A two-electron InSb quantum dot in a magnetic field

Two electrons move in a continuous plane with ħω₀ = 5 meV of parabolic confinement and a perpendicular field of 2 T. InSb is modelled by one band with m* = 0.014, dielectric constant 16.8 and |g*| = 51, taking 1 hartree = 27211.4 meV and μ_B = 0.057884 meV/T as exact. Is the ground state a singlet or a triplet?

Bounds on ε, on energies and on the fields at which levels change order are rounded outwards (lower ones down, upper ones up). Percentages come from the printed bounds.

In meV, ½ħω_c = 0.057884 × 2/0.014 = 8.26914, ħω = √(5² + 8.26914²) = 9.66326, and the effective hartree is 27211.4 × 0.014/16.8² = 1.34977. So the relative motion is p² + r²/4 + λ/r with λ = √(1.34977/9.66326) = 0.373739. If λ/r raises its lowest level of angular momentum m by ε, the energy is 9.66326(2 + m + ε) − 8.26914m, less 51 × 0.057884 × 2 = 5.9042 for the triplets of odd m. Only m ≥ 0 can win.

In the free state, Bazley gives ε ≥ min(λ/⟨r⟩, 2), and first order ε ≤ λ⟨r⟩/(2m + 1). The tangent 1/r ≥ 3/2a − r²/2a³ leaves an oscillator.
m | ⟨r⟩ | Bazley | a | tangent | first order
0 | √(π/2) | 0.298 | 1.5 | 0.3737 + 1(√0.7785 − 1), so 0.256 | 0.469
1 | (3/2)√(π/2) | 0.198 | 2 | 0.2803 + 2(√0.9066 − 1), so 0.184 | 0.235
2 | (15/8)√(π/2) | 0.159 | 2.5 | 0.2242 + 3(√0.9522 − 1), so 0.151 | 0.176

Now let f be that state times n powers of r. Rayleigh–Ritz gives upper bounds, and the inner projection λ/r ≥ λ|g⟩⟨g|r|g⟩⁻¹⟨g|, on the functions g = (free Hamiltonian − energy)f, gives lower ones.
m | at λ = 0 | simple bounds | n = 8
0 | 19.327 | [22.206, 23.859] | [23.43992, 23.43993]
1 | 14.816 | [16.729, 17.088] | [17.03683, 17.03684]
2 | 22.115 | [23.651, 23.816] | [23.79735, 23.79736]
The tangent at a = 2.9 puts m = 3 above 18.875 even with the Zeeman term, and rises by about 1.2 for each further m. So the ground state is the m = 1 triplet, with the m = 0 singlet 6.40308 to 6.40310 meV higher. The simple bounds already decide among the listed m.

The first five m have these energies at other fields, where a higher m may lie lower.
B (T) | ħω | λ | m = 0 | m = 1 | m = 2 | m = 3 | m = 4
0 | √(25 + 0²) = 5.000 | 0.5196 | [12.861, 12.862] | [16.585, 16.586] | [21.206, 21.207] | [26.010, 26.011] | [30.885, 30.886]
0.5 | √(25 + 2.0673²) = 5.4105 | 0.4995 | [13.811, 13.812] | [14.339, 14.340] | [18.762, 18.763] | [20.425, 20.426] | [25.115, 25.116]
1 | √(25 + 4.135²) = 6.488 | 0.4561 | [16.282, 16.283] | [14.189, 14.190] | [19.059, 19.060] | [18.236, 18.237] | [23.399, 23.400]
3 | √(25 + 12.40²) = 13.37 | 0.3177 | [31.651, 31.652] | [21.480, 21.481] | [30.668, 30.669] | [22.457, 22.458] | [32.078, 32.079]
4 | √(25 + 16.54²) = 17.28 | 0.2795 | [40.181, 40.182] | [26.469, 26.470] | [38.288, 38.289] | [26.848, 26.849] | [39.162, 39.163]
6 | √(25 + 24.81²) = 25.31 | 0.2309 | [57.505, 57.506] | [37.018, 37.019] | [54.342, 54.343] | [36.678, 36.679] | [54.606, 54.607]

These selected pairs of levels provably change order:
m | n | between (T) | width/upper end | time
0 and 1 | 2 | 0.5913 and 0.6009 | 1.6% | 0.23 s
0 and 1 | 3 | 0.59354 and 0.59422 | 0.11% | 0.24 s
0 and 1 | 4 | 0.59366 and 0.59373 | 0.012% | 0.24 s
0 and 1 | 6 | 0.59367 and 0.59368 | 0.0017% | 0.23 s